A wire with six sharp bends

A hard-walled strip of width 1 has mitred corners. Its centre line comes from infinity, turns 120° left at A, runs 3.5, turns 60° right at B, runs 1, turns 30° right at C, runs 1, turns 90° right at D, runs 3.5, turns 105° left at E, runs 1.5, turns 60° right at F, and goes on for ever. Bound the eigenvalues λₙ of −∇² below the continuum's edge π².

Bounds are rounded outwards (lower ones down, upper ones up). Gaps and binding energies come from the printed numbers.

A 60° sector of radius 2 fits into the outer corner at A, out to the inner corner. The first zero of J₃ is below 6.381, so λ₁ ≤ (6.381/2)² ≤ 10.18, too high to show binding.

Let the two leads start 1/4 beyond the first and last inner corners. Cut each lead off. A hard wall at the cut raises the levels. A Robin wall with the coefficient κ = √(t − ε), where t is that lead's threshold, can only lower any level that lies below the energy ε. With ε at the edge, finite elements (Lehmann–Goerisch from below, Ritz from above) bracket the count:

lead kept, in widths | Robin levels ≥ | hard levels ≤ | count | time
0 | 7.492, 8.458, 9.081, 10.13 | 8.550, 8.664, 9.099, 10.20 | 3 | 0.5 s
1/2 | 7.800, 8.530, 9.084, 10.11 | 8.051, 8.597, 9.092, 10.18 | 3 | 0.5 s
3/2 | 7.905, 8.559, 9.087, 10.04 | 7.927, 8.568, 9.090, 10.16 | 3 | 0.6 s

Putting ε at each level gives the lower bounds below, and trial tails that decay at the rate κ give the upper ones. Binding is the edge minus the upper bound.

n | κ | lower | upper | binding/edge | gap/binding
1 | 1.396 | 7.9137 | 7.9177 | 19.8% | 0.20%
2 | 1.142 | 8.56319 | 8.56352 | 13.2% | 0.025%
3 | 0.8837 | 9.08807 | 9.08840 | 7.92% | 0.042%

So exactly three levels lie below the edge. By the same method, a lone bend has its lowest level in [9.8597, 9.8599] at 30°, [9.7195, 9.7199] at 60°, [9.1690, 9.1702] at 90°, [8.6429, 8.6454] at 105° and [7.9131, 7.9186] at 120°. So by the upper bounds λ₁ binds 1.00 times as strongly as the sharpest bend alone. The table gives the trial probabilities (uncertified).

n | AB | BC | CD | DE | EF | both ends
1 | 50.0% | <0.1% | <0.1% | <0.1% | <0.1% | 50.0%
2 | <0.1% | 0.1% | 0.6% | 46.3% | 47.2% | 5.8%
3 | 6.1% | 15.3% | 37.4% | 38.9% | 1.8% | 0.5%